¹⁰⁴Te in the g9/2–d5/2 shell model with a surface delta force

¹⁰⁴Te is modelled as twelve protons and twelve neutrons outside an inert ⁸⁰Zr core, in the finite basis of the orbits 0g9/2 and 1d5/2 at ε = 0 and 3 MeV. They interact only through the surface delta force −4πA δ(Ω₁₂), with all radial integrals set to 1 and A = 0.3 MeV. Bound the ground-state energy E, the lowest of 204,514 levels.

Bounds are rounded outwards (lower ones down, upper ones up). Gaps come from the printed numbers, and each set of other percentages is rounded to sum to 100%, counting any unlisted rest.

Diagonal elements of the interaction V, in MeV:
g9/2–g9/2, J = 0…9: −1.50, −0.77, −0.36, −0.34, −0.19, −0.27, −0.11, −0.30, −0.06, −0.54
g9/2–d5/2, J = 2…7: −0.57, −0.49, −0.06, −0.53, −0.01, −0.94 (T = 0) and −0.86, 0, −0.31, 0, −0.15, 0 (T = 1)
d5/2–d5/2, J = 0…5: −0.90, −0.49, −0.21, −0.27, −0.09, −0.43
Between J = 0 pairs in g9/2, d5/2, V ≈ [−1.50, −1.16; −1.16, −0.90].

Average over all determinants of protons (g9/2)¹⁰ (d5/2)², neutrons (g9/2)¹⁰ (d5/2)². Pair counts times means of the unrounded V, isospin 0 then 1, are 55·(−0.4091) + 135·(−0.1667) for g9/2–g9/2, 20·(−0.4500) + 60·(−0.1500) for g9/2–d5/2 and (7/3)·(−0.3857) + (11/3)·(−0.1800) for d5/2–d5/2. With Σε = 12, this centroid, which E can't exceed, is about −52.56.

H is the sum over 276 pairs of V + (ε₁ + ε₂)/23, whose lowest eigenvalues, with their (J, T), are at least −2.309 (0, 1), −1.316 (2, 1), −1.171 (1, 0), −1.145 (7, 0), −1.078 (5, 0), −0.984 (3, 0), −0.545 (9, 0) and −0.492 (4, 1). So E ≥ 276·(−2.309) ≥ −637.29. By Yang's bound one pair state holds at most 24·10/(2·32) = 15/4 pairs, so filling the multiplets gives E ≥ (45/4)·(−2.309) + (225/4)·(−1.316) + (45/4)·(−1.171) + (225/4)·(−1.145) + (165/4)·(−1.078) + (105/4)·(−0.984) + (285/4)·(−0.545) + (9/4)·(−0.492) ≥ −287.82.

Minimizing ⟨H⟩ over two-body density matrices that obey necessary conditions gives a lower bound. Coupled to good angular momentum, the matrix has 44 entries. D, Q and G require ⟨O†O⟩ ≥ 0 for O = aa, a†a† and a†a, and T1 and T2 require ⟨O†O + OO†⟩ ≥ 0 for a†a†a† and a†a†a, in blocks labelled by the rank and isospin of O. Where a row's optimum clearly violates a block not yet imposed, one is named.
conditions | blocks, largest size | E ≥ | gap | violated eigenvalue | time
D | 16, 3 | −637.19 | 23474% | G(1, 0): −18 | 10 ms
DQ | 32, 3 | −99.94 | 1810% | G(1, 0): −2.2 | 30 ms
DG | 36, 4 | −60.93 | 238% | Q(0, 1): −0.41 | 40 ms
DQG | 52, 4 | −59.77 | 191% | T2(1/2, 1/2): −0.12 | 50 ms
+T1 | 76, 16 | −59.77 | 191% | T2(1/2, 1/2): −0.12 | 0.1 s
+T2 | 103, 50 | −57.79 | 111% | – | 0.9 s
From above, Hartree–Fock (0.1 s) gives −55.04. So −57.79 ≤ E ≤ −55.04 MeV, with the lower bound from the +T2 row, whose own certificate isn't printed. Gaps to that upper bound are shares of 2.48 MeV, the trial state's gain below the centroid, and include that state's own error.

In the trial state, the DQG certificate's squares make up its gap of 4.73 MeV (G 87%, Q 13%). Of its 20 G blocks, these matter most. Listed, from unrounded values, are the lowest eigenvalue at the DQ optimum, the MeV lost if the block is dropped, its squares' value in the trial state, and the main transitions in its leading square.
block | eigenvalue | loss | value | transitions
(0, 1) | 0.59 | 1.8 | 0.01 | 73% g9/2→g9/2, 27% d5/2→d5/2
(2, 1) | −0.33 | 0.78 | 0.33 | 75% d5/2→g9/2, 17% g9/2→g9/2, 7% d5/2→d5/2
(5, 0) | −2.22 | 0.67 | 0.59 | 39% d5/2→g9/2, 31% d5/2→d5/2, 23% g9/2→g9/2
(1, 0) | −2.22 | 0.66 | 0.21 | 91% g9/2→g9/2, 9% d5/2→d5/2
(3, 0) | −2.22 | 0.56 | 0.42 | 56% d5/2→g9/2, 32% g9/2→g9/2, 8% d5/2→d5/2
(2, 0) | −1.52 | 0.44 | 0.73 | 74% d5/2→g9/2, 16% g9/2→d5/2, 7% g9/2→g9/2
(5, 1) | −0.49 | 0.25 | 0.66 | 37% d5/2→g9/2, 32% g9/2→g9/2, 26% d5/2→d5/2
(4, 0) | −1.52 | 0.086 | 0.37 | 85% d5/2→g9/2, 14% g9/2→d5/2

The orbits' occupations (uncertified), and the number of pairs in the fullest J = 0 isotriplet, with I the total spin:
optimum | g9/2 | d5/2 | pairs | ⟨I²⟩
DQ | 16.44 | 7.56 | 29.30 | −761.8
DQG | 17.79 | 6.21 | 4.58 | 0.3
+T1 | 17.79 | 6.21 | 4.58 | 0.3
+T2 | 18.69 | 5.31 | 3.45 | 2.8
Hartree–Fock | 18.99 | 5.01 | 2.73 | 16.9

With ⟨H⟩ ≤ −55.03 (just above the upper bound) added, the last rung proves that the lowest state has, on average, 16.42 to 19.99 nucleons in g9/2 and 4.01 to 7.58 in d5/2.